Order of two Bloch levels at Γ in a body-centred cubic lattice with space group Ia3̄d

A particle in the infinite continuum has H = −∇² + V, with

V = 4 C₁
C₁ = cos 3x sin 3y sin 2z + cyclic

Lengths are in units of a/2π and energies of (2πħ/a)²/2m, for a cube of side a. Reciprocal vectors G = (h, j, l) have integer entries with h + j + l even, and |G|² = h² + j² + l².

At Bloch vector k = (0, 0, 0), sector A is even under (x, y, z) → (x + π/2, z + π/2, y + π/2), and odd under (−x, y, z + π) and (x + π, −y, z). Sector B is even under (−x, y, z + π), and odd under (−z + π/2, y + π/2, −x + 3π/2) and (x + π, −y, z). Bound their lowest levels, E_A and E_B, and Δ = E_B − E_A. “+ cyclic” adds the two images, under x → y → z → x, of all the terms before it in its sum.

Bounds are rounded outwards (lower ones down, upper ones up), and each term in a sum's upper bound is rounded up. Percentages, and bounds on Δ for this V, come from the printed numbers.

Term by term V ≥ −(4×3) = −12, and subdividing the cell proves V ≥ v = −6.01.

Sector A has symmetrized waves of kinetic energy 2, 6, 6, …, of which eleven are needed.

function | kinetic energy t | mean square
f₁ = sin x cos y − cos x sin z | 2 | 1/2
f₂ = cos 2x sin 3y cos z − cos 2x sin y cos 3z | 14 | 1/4
f₃ = sin x cos 3y cos 2z − cos x cos 2y sin 3z | 14 | 1/4
f₄ = sin 3x cos 3y cos 2z + cos 3x cos 2y sin 3z | 22 | 1/4
f₅ = cos 2x sin 3y cos 3z | 22 | 1/8
f₆ = sin 4x sin 2y sin 2z | 24 | 1/8
f₇ = sin 2x sin 4y sin 2z + sin 2x sin 2y sin 4z | 24 | 1/4
f₈ = cos 4x sin 3y cos z + cos 4x sin y cos 3z | 26 | 1/4
f₉ = cos x cos 4y sin 3z + sin x cos 3y cos 4z | 26 | 1/4
f₁₀ = cos 3x cos 4y sin 3z − sin 3x cos 3y cos 4z | 34 | 1/4
f₁₁ = sin 4x sin 4y sin 2z − sin 4x sin 2y sin 4z | 36 | 1/4

C₁f₁ = −(1/4) f₂ − (1/4) f₃ − (1/4) f₄ + (1/2) f₅ + (1/2) f₆ − (1/4) f₇ − (1/4) f₈ + (1/4) f₉ − (1/4) f₁₀ + (1/4) f₁₁
Vf₁ = −f₂ − f₃ − f₄ + 2 f₅ + 2 f₆ − f₇ − f₈ + f₉ − f₁₀ + f₁₁

So f₁ has energy θ = 2, and squared couplings (after normalization) w₂ = 1²/2 = 0.5, w₃ = 1²/2 = 0.5, w₄ = 1²/2 = 0.5, w₅ = 2²/4 = 1, w₆ = 2²/4 = 1, w₇ = 1²/2 = 0.5, w₈ = 1²/2 = 0.5, w₉ = 1²/2 = 0.5, w₁₀ = 1²/2 = 0.5 and w₁₁ = 1²/2 = 0.5. W = V − v is nonnegative with mean 6.01 in f₁, so Cauchy–Schwarz gives W ≥ |Wf₁⟩⟨Wf₁|/⟨f₁, Wf₁⟩ (Aronszajn). This rank-one term lifts the lowest level of −∇² + v from −4.01 to at least E, for any E between that and the next level, −0.01, at which Σ w/(t + v − E) ≤ 6.01²/(E + 4.01) − 6.01. At E = −0.02 the left side is 1/8.01 + 1.5/16.01 + 1.5/18.01 + 1/20.01 + 0.5/28.01 + 0.5/30.01 ≤ 0.125 + 0.094 + 0.084 + 0.050 + 0.018 + 0.017 = 0.388 and the right is at least 3.042, so E_A ≥ −0.02. V averages 0 in f₅, so f₁ + u f₅ has energy (2 + u + 5.5 u²)/(1 + 0.25 u²), and u = −0.1 gives E_A ≤ 1.96.

Sector B starts at t = 2, 4, 6, …, of which eight are needed.

function | t | mean square
g₁ = sin x cos z | 2 | 1/4
g₂ = cos 2x sin 2y cos 2z | 12 | 1/8
g₃ = sin 2x sin 3y sin z − cos x cos 3y sin 2z | 14 | 1/4
g₄ = cos 3x cos 3y sin 2z + sin 2x sin 3y sin 3z | 22 | 1/4
g₅ = cos 4x sin 2y cos 2z − cos 2x sin 2y cos 4z | 24 | 1/4
g₆ = sin 4x sin 3y sin z + cos x cos 3y sin 4z | 26 | 1/4
g₇ = sin 4x sin 3y sin 3z − cos 3x cos 3y sin 4z | 34 | 1/4
g₈ = cos 4x sin 2y cos 4z | 36 | 1/8

C₁g₁ = (1/4) g₂ − (1/4) g₃ − (1/4) g₄ − (1/4) g₅ + (1/4) g₆ + (1/4) g₇ − (1/4) g₈
Vg₁ = g₂ − g₃ − g₄ − g₅ + g₆ + g₇ − g₈

Here θ = 2, and w₂ = 1²/2 = 0.5, w₃ = 1² = 1, w₄ = 1² = 1, w₅ = 1² = 1, w₆ = 1² = 1, w₇ = 1² = 1 and w₈ = 1²/2 = 0.5. Now W has mean 6.01, and E = −2.02 lies between −4.01 and −2.01. The sum is 0.5/8.01 + 1/10.01 + 1/18.01 + 1/20.01 + 1/22.01 + 1/30.01 + 0.5/32.01 ≤ 0.063 + 0.100 + 0.056 + 0.050 + 0.046 + 0.034 + 0.016 = 0.365, against 6.01²/1.99 − 6.01 ≥ 12.14, so E_B ≥ −2.02. V averages 0 in g₃, so g₁ + u g₃ has energy (2 − 2 u + 14 u²)/(1 + u²), and u = 0.083 gives E_B ≤ 1.92.

So far −3.98 ≤ Δ ≤ 1.94, which leaves the order open. Now let P project on a sector's n functions of least kinetic energy, listed above or not. Ritz's upper bound ignores the rest. Schur's lower bound keeps the couplings to them, but lowers V to −6.01 among them. Aronszajn's lowers W = V + 6.01 ≥ 0 to WP(PWP)⁻¹PW, and also bounds the second level, which Temple's inequality needs.

sector | n | Ritz (upper) | Schur | Aronszajn | Temple | (upper − best lower)/splitting | time
A | 1 | 2.00 | −0.02 | −0.02 | no bound | 1.2×10⁴% | 5 ms
A | 3 | 2.00 | 1.55 | 1.58 | −1.02 | 2442% | 5 ms
A | 9 | 1.92 | 1.63 | 1.64 | 0.39 | 1628% | 5 ms
A | 21 | 1.735 | 1.696 | 1.697 | 1.433 | 221% | 8 ms
A | 49 | 1.70411 | 1.70311 | 1.70312 | 1.68777 | 5.8% | 14 ms
A | 109 | 1.703259 | 1.703204 | 1.703205 | 1.701946 | 0.31% | 38 ms
A | 246 | 1.70320844 | 1.70320835 | 1.70320835 | 1.70320527 | 0.00052% | 0.2 s
B | 1 | 2.00 | −2.02 | −2.02 | no bound | 2.3×10⁴% | 4 ms
B | 3 | 2.00 | 1.49 | 1.53 | no bound | 2733% | 4 ms
B | 9 | 1.87 | 1.62 | 1.63 | −0.93 | 1396% | 5 ms
B | 20 | 1.734 | 1.675 | 1.676 | 0.872 | 337% | 8 ms
B | 44 | 1.6872 | 1.6858 | 1.6859 | 1.6511 | 7.6% | 11 ms
B | 99 | 1.68614 | 1.68600 | 1.68600 | 1.68017 | 0.81% | 31 ms
B | 218 | 1.68601064 | 1.68601049 | 1.68601049 | 1.68599925 | 0.00087% | 0.1 s

Hence −0.01719795 ≤ Δ ≤ −0.01719771, and B is lower.

First-order perturbation theory gives Δ = 0, missing the splitting. Second order gives 2 − 1/12 − 1.5/20 − 1.5/22 − 1/24 − 0.5/32 − 0.5/34 ≈ 1.70149 for A, which is provably too low, by about 10% of |Δ|. For B it gives 2 − 0.5/10 − 1/12 − 1/20 − 1/22 − 1/24 − 1/32 − 0.5/34 ≈ 1.68359, which is provably too low, by about 14% of |Δ|.

With λV in place of V, the two unrounded second-order sums predict Δ ≈ −0.017898 λ².

λ | predicted | certified Δ
−1 | −0.0179 | [−0.0171, −0.0170]
0.25 | −0.00112 | [−0.00112, −0.00111]
0.5 | −0.00447 | [−0.00443, −0.00442]
1 | −0.0179 | [−0.0172, −0.0171]
2 | −0.0716 | [−0.0630, −0.0629]
4 | −0.286 | [−0.254, −0.253]